An exciton in a polarizable monolayer in a magnetic field

The Rytova–Keldysh attraction with screening length r₀ = 10 is v = ∫₀^∞ e^(−t) dt/√(r² + 100t²). In excitonic units the relative motion in the continuum plane has H = −½∇² + V, with V = −v + 0.125r² for equal masses and zero pseudomomentum in a field B = 1. Enclose E, the lowest level with angular momentum m = 3.

Bounds are rounded outwards (lower ones down, upper ones up), and coefficients so as to lower each tangent and raise the parabola. Gaps and percentages come from the printed numbers.

On radial functions, with measure r dr, H = −½(d²/dr² + (1/r)d/dr) + 4.5/r² + V. Near 0, v ≈ 0.1 ln(11.23/r) + 0.01r, and far out v ≈ 1/r − 100/r³. Since V ≥ −1/r, the Coulomb level with no nodes, n = 7/2, gives E ≥ −1²/(2·3.5²) = −2/49. V is convex in 1/r, so it lies above its tangent at r = 2.6, 2.448 − 4.605/r. Hence E ≥ 2.448 − 4.605²/(2·3.5²) ≥ 1.582. V is concave in r², so it lies below the parabola −0.198 + 0.1298r² that touches at r = 2.9. Its frequency is ω = √0.2596, so E ≤ −0.198 + 4ω ≤ 1.841.

The positive function ψ = r³ (r + 56)^(1680) exp(−30.0061r) has
  Hψ/ψ = V − 450.183018605 + 0.02135/r + 50515.248/(r + 56) − 1410360/(r + 56)².
Interval arithmetic shows that this exceeds 1.82 everywhere, so by Barta's theorem E does too.
Some values, each from the unrounded v:
r | r·v | V | tangent | parabola | Hψ/ψ
0.08 | 0.0396 | −0.494 | −55.1 | −0.197 | 1.911
0.3 | 0.110 | −0.354 | −12.9 | −0.186 | 1.834
0.7 | 0.199 | −0.223 | −4.13 | −0.134 | 1.850
1 | 0.251 | −0.126 | −2.16 | −0.0682 | 1.854
2 | 0.379 | 0.310 | 0.146 | 0.321 | 1.840
3 | 0.470 | 0.968 | 0.913 | 0.970 | 1.824
4 | 0.538 | 1.87 | 1.30 | 1.88 | 1.842
7 | 0.673 | 6.03 | 1.79 | 6.16 | 2.334
10 | 0.755 | 12.4 | 1.99 | 12.8 | 3.852

Temple's E ≥ ⟨H⟩ − variance/(ρ − ⟨H⟩) needs a floor ρ under all but one level of m = 3. The tangent at r = 3, with n = 9/2, gives 3.297 − 6.987²/(2·4.5²) ≥ 2.091. Counting nodes in a staircase below V gives ρ = 2.803. The trial φ = r³ (1 + 1.8r)exp(−1.8r) has Hφ = r³ (12.96 − 2.916r)exp(−1.8r) + Vφ, so ⟨H⟩ ≈ 1.0800 − 0.1709 + 0.9902 = 1.8993, the first term being kinetic, with variance 0.166. Subtracting 0.166/0.904 gives E ≥ 1.71.

Lehmann's and Ritz's bounds from r³ (1 + αr)exp(−αr), with a geometric sequence of α chosen afresh in each row. The moments (uncertified) are Ritz's, and the variance is that of the mixture with the highest Temple bound. Gaps are relative to the last ⟨v⟩.
functions | first α | ratio | ⟨r⟩ | ⟨v⟩ | variance | lower | upper | gap/⟨v⟩ | seconds, given the α
1 | 1.8 | – | 2.67 | 0.171 | 0.17 | 1.71 | 1.90 | 1.1 | 0.004
2 | 2 | 1.2 | 2.77 | 0.167 | 0.053 | 1.800 | 1.856 | 0.33 | 0.005
3 | 2.3 | 1.2 | 2.71 | 0.168 | 0.026 | 1.817 | 1.840 | 0.14 | 0.005
5 | 2 | 1.2 | 2.70 | 0.168 | 0.017 | 1.8269 | 1.8346 | 0.046 | 0.007
8 | 2 | 1.2 | 2.71 | 0.168 | 7.3e-4 | 1.83219 | 1.83277 | 0.0035 | 0.01
12 | 0.9 | 1.2 | 2.71 | 0.168 | 8.9e-5 | 1.832586 | 1.832641 | 3.3e-4 | 0.01
17 | 0.5 | 1.2 | 2.71 | 0.168 | 9.5e-6 | 1.8326292 | 1.8326373 | 4.8e-5 | 0.02

So 1.8326292 ≤ E ≤ 1.8326373. Half of the variance comes from r < 1.6 with one function, and from r < 6.0 with 17. Relative to ⟨v⟩, the earlier lower bounds fall short of the best upper one by 1120% (Coulomb), 149% (tangent) and 7.5% (Barta).

Some low levels:
m, level | tangent | parabola | lower | upper
0, 1 | −0.0055 | 0.2786 | 0.25041 | 0.25043
1, 1 | 0.5372 | 0.8099 | 0.79680 | 0.79682
0, 2 | 0.5372 | 1.3271 | 1.29532 | 1.29542
2, 1 | 1.068 | 1.3271 | 1.31862 | 1.31865
1, 2 | 1.068 | 1.841 | 1.81722 | 1.81742
0, 3 | 1.068 | 2.349 | 2.3149 | 2.3163
So 2p lies at least 0.498 below 2s.